Effective mass along ∇y from the ground state's density, in a rectangular lattice with plane group pm

In the infinite continuum, H = −∇² + (∇²√ρ)/√ρ has ground state √ρ, where

ρ = 1 − 0.3 C₁ + 0.3 C₂ + 0.4 C₃
C₁ = cos y
C₂ = cos x cos y
C₃ = cos x sin y

The coordinates are the phases of the reciprocal basis vectors, in which ∇² = ∂x² + 0.5∂y². For small k along ∇y the lowest band is φ|k|². Bound φ = m/m*, which is also a mean-field condensate's superfluid fraction at this density.

Bounds are rounded outwards (lower ones down, upper ones up). Percentages come from the printed numbers.

For periodic u, the state √ρ exp(iκ(y + u)) has energy κ²J, where J = ⟨ρ|∇(y + u)|²⟩ is a mean over the cell. The best u is exact to order κ², so φ = min J/0.5. Subdividing the cell proves 0.27 ≤ ρ ≤ 1.73, so φ ≥ 0.27. By Cauchy–Schwarz, any conserved current also gives a lower bound. A uniform one gives φ ≥ 1/⟨1/ρ⟩ ≥ 0.87, and straight streamlines (Leggett) the mean of each line's harmonic mean, φ ≥ 0.88. At fixed y, ρ averages to 1 − 0.3 cos y, so the best u(y) gives the harmonic mean of that, φ ≤ 0.954.

Any u has a residual r = ∇·ρ∇(y + u), and correcting it would lower J by exactly ⟨r (−∇·ρ∇)⁻¹ r⟩. Replacing ρ there by its extremes puts the minimum between J − R/0.27 and J − R/1.73, where R = ⟨r (−∇²)⁻¹ r⟩. These eleven waves are needed, with −∇²f = tf:

wave | t | mean square
f₁ = sin y | 0.5 | 1/2
f₂ = cos x cos y | 1.5 | 1/4
f₃ = cos x sin y | 1.5 | 1/4
f₄ = cos x | 1 | 1/2
f₅ = cos 2y | 2 | 1/2
f₆ = sin 2y | 2 | 1/2
f₇ = cos x cos 2y | 3 | 1/4
f₈ = cos x sin 2y | 3 | 1/4
f₉ = cos 2x | 4 | 1/2
f₁₀ = cos 2x cos 2y | 6 | 1/4
f₁₁ = cos 2x sin 2y | 6 | 1/4

∇y·∇C₁ = −0.5 f₁, ∇y·∇C₂ = −0.5 f₃ and ∇y·∇C₃ = 0.5 f₂. So u = 0 has r = 0.15 f₁ + 0.2 f₂ − 0.15 f₃ and R = 0.15²×(1/2)/0.5 + 0.2²×(1/4)/1.5 + 0.15²×(1/4)/1.5 ≈ 0.03292, giving 0.756 ≤ φ ≤ 0.962, which gains nothing from below. Next vary u in f₁, f₂ and f₃.

−∇·(C₁∇f₁) = (1/2) f₆
−∇·(C₂∇f₁) = (1/2) f₈
−∇·(C₃∇f₁) = −(1/2) f₇
−∇·(C₁∇f₂) = (1/2) f₄ + f₇
−∇·(C₂∇f₂) = (1/4) f₅ + (1/2) f₉ + (3/4) f₁₀
−∇·(C₃∇f₂) = (1/4) f₆ + (3/4) f₁₁
−∇·(C₁∇f₃) = f₈
−∇·(C₂∇f₃) = (1/4) f₆ + (3/4) f₁₁
−∇·(C₃∇f₃) = −(1/4) f₅ + (1/2) f₉ − (3/4) f₁₀

With coefficients c₁, c₂ and c₃, J = 0.5 − 0.15 c₁ − 0.1 c₂ + 0.075 c₃ + 0.25 c₁² + 0.375 c₂² + 0.375 c₃². Near its minimum, u = 0.3 f₁ + 0.13 f₂ − 0.1 f₃ has J ≈ 0.4671 and
r = 0.005 f₂ + 0.0195 f₄ − 0.01975 f₅ + 0.0395 f₆ + 0.099 f₇ − 0.075 f₈ + 0.0005 f₉ − 0.05925 f₁₀ − 0.0165 f₁₁.
Then R ≈ 0.00213 (its largest parts being 38% from f₇, 22% from f₈ and 18% from f₆), so 0.918 ≤ φ ≤ 0.932. The best u has the symmetry of ∇y·∇ρ, and all such waves up to a cutoff give:

symmetrized waves in u | J/0.5 ≤ | φ ≥ | φ ≤ | width/(1 − φ) | time
5 with t ≤ 1.5 | 0.934 | 0.919 | 0.932 | 18% | 0.9 ms
14 with t ≤ 4.5 | 0.9299 | 0.9275 | 0.9295 | 2.8% | 5 ms
33 with t ≤ 12.5 | 0.929037 | 0.928974 | 0.929027 | 0.075% | 1 ms
75 with t ≤ 29.5 | 0.92901256 | 0.92901206 | 0.92901249 | 0.00061% | 1 ms

So 1.07641179 ≤ m*/m ≤ 1.07641230. Second order in ρ − 1 gives 1 − 0.03292/0.5, which is provably too high, by about 7.3% of 1 − φ. Along ∇x, φ lies in [0.9548, 0.9549], so that direction is lighter.

Changing the modulation gives:

ρ | second order | certified φ
1 − 0.15 C₁ + 0.15 C₂ + 0.2 C₃ | 0.9835 | [0.9832, 0.9833]
1 + 0.3 C₂ + 0.4 C₃ | 0.9792 | [0.9785, 0.9786]
1 − 0.3 C₁ + 0.4 C₃ | 0.9417 | [0.9386, 0.9387]
1 − 0.3 C₁ + 0.3 C₂ | 0.9475 | [0.9448, 0.9449]